Temple's inequality for a Coulomb-plus-linear potential in five dimensions

(a) A particle in five dimensions has H = −∇² + V with V = r/5 − 2/r (ħ²/2m = 1). E₀ is its lowest energy. Enclose E₀ from the mean and variance of H in simple states, with a proved bound on the next level.
(b) E₀ is its lowest energy with angular momentum ℓ = 1. The rest is as in (a).

Bounds are rounded outwards (lower ones down, upper ones up), ρ is rounded down, and energy variances are rounded up. Gaps and percentages come from the rounded numbers as printed.

(a) The ground state has no node, so work among radial states. Here ∇²ψ = ψ″ + 4ψ′/r, with weight r⁴.

Let E₁ be the next level in this sector. The Coulomb potential V₀ = −4/r has levels eₙ = −4/(n + 2)². Since
  r(V − V₀ − 5/4) = r²/5 − 5r/4 + 2 = (1/5)(r − 25/8)² + 3/64 ≥ 0
min–max gives E₁ ≥ −4/9 + 5/4 = 29/36.

If E₁ ≥ ρ, then (H − E₀)(H − ρ) ≥ 0, so a state of mean energy η < ρ and variance σ² gives Temple's bounds η − σ²/(ρ − η) ≤ E₀ ≤ η. Take ρ = 4/5.

For ψ = φ = e^(−3r/4), (H + 9/16)ψ = (r/5 + 1/r)φ. Averaging over the normalized φ², ⟨rⁿ⁺¹⟩/⟨rⁿ⟩ = 2(n + 5)/3, so ⟨1/r²⟩ = 3/16, ⟨1/r⟩ = 3/8, ⟨r⟩ = 10/3 and ⟨r²⟩ = 40/3. Then
  (ψ, (H + 9/16)ψ) = ⟨r/5 + 1/r⟩ = 2/3 + 3/8 = 25/24
  ‖(H + 9/16)ψ‖² = ⟨r²/25 + 2/5 + 1/r²⟩ = 8/15 + 2/5 + 3/16 = 269/240
so η = −9/16 + 25/24 = 23/48 and σ² = 269/240 − (25/24)² = 103/2880. Thus E₀ ≥ 23/48 − (103/2880)/(4/5 − 23/48) = 453/1232 > 0.367.

So 0.367 ≤ E₀ ≤ 0.480, a gap of 16% of the kinetic energy (0.702). Numerically (uncertified) E₀ ≈ 0.4442. On the same scale the lower bound misses it by 11%, and the upper by 5.1%. By Eckart's inequality this state has a squared overlap of at least (ρ − η)/(ρ − E₀) ≥ (77/240)/(4/5 − 0.367) ≥ 0.74 with the true one.

(b) Writing ψ = rYf(r), with Y a spherical harmonic, makes f a radial function in 7 dimensions, with ∇²f = f″ + 6f′/r and weight r⁶.

The Coulomb potential V₀ = −6/r has levels eₙ = −9/(n + 3)². Since
  r(V − V₀ − 16/9) = r²/5 − 16r/9 + 4 = (1/5)(r − 40/9)² + 4/81 ≥ 0
min–max gives E₁ ≥ −9/16 + 16/9 = 175/144.

Take ρ = 121/100.

For f = φ = e^(−3r/4), (H + 9/16)f = (r/5 + 5/(2r))φ. Averaging over the normalized φ², ⟨rⁿ⁺¹⟩/⟨rⁿ⟩ = 2(n + 7)/3, so ⟨1/r²⟩ = 3/40, ⟨1/r⟩ = 1/4, ⟨r⟩ = 14/3 and ⟨r²⟩ = 224/9. Then
  (f, (H + 9/16)f) = ⟨r/5 + 5/(2r)⟩ = 14/15 + 5/8 = 187/120
  ‖(H + 9/16)f‖² = ⟨r²/25 + 1 + 25/(4r²)⟩ = 224/225 + 1 + 15/32 = 17743/7200
so η = −9/16 + 187/120 = 239/240 and σ² = 17743/7200 − (187/120)² = 517/14400. Thus E₀ ≥ 239/240 − (517/14400)/(121/100 − 239/240) = 51083/61680 > 0.828.

For f = (1 + r)φ with φ = e^(−r), (H − 1)f = (r²/5 − 9r/5 + 4 − 2/r)φ. Averaging over the normalized φ², ⟨rⁿ⁺¹⟩/⟨rⁿ⟩ = (n + 7)/2, so ⟨1/r²⟩ = 2/15, ⟨1/r⟩ = 1/3, ⟨r⟩ = 7/2, ⟨r²⟩ = 14, ⟨r³⟩ = 63 and ⟨r⁴⟩ = 315. Then
  ‖f‖² = ⟨r² + 2r + 1⟩ = 14 + 7 + 1 = 22
  (f, (H − 1)f) = ⟨r³/5 − 8r²/5 + 11r/5 + 2 − 2/r⟩ = 63/5 − 112/5 + 77/10 + 2 − 2/3 = −23/30
  ‖(H − 1)f‖² = ⟨r⁴/25 − 18r³/25 + 121r²/25 − 76r/5 + 116/5 − 16/r + 4/r²⟩ = 63/5 − 1134/25 + 1694/25 − 266/5 + 116/5 − 16/3 + 8/15 = 1/5
so η = 1 + (−23/30)/22 = 637/660 and σ² = (1/5)/22 − (23/660)² < 0.00788. Thus E₀ ≥ 637/660 − 0.00788/(121/100 − 637/660) > 0.932.

So 0.932 ≤ E₀ ≤ 0.966, a gap of 5.0% of the kinetic energy (0.682). Numerically (uncertified) E₀ ≈ 0.9564. On the same scale the lower bounds 0.828 and 0.932 miss it by 19% and 3.6%, and the upper bounds 0.996 and 0.966 by 5.8% and 1.4%. By Eckart's inequality the last state has a squared overlap of at least (ρ − η)/(ρ − E₀) ≥ (202/825)/(121/100 − 0.932) ≥ 0.88 with the true one.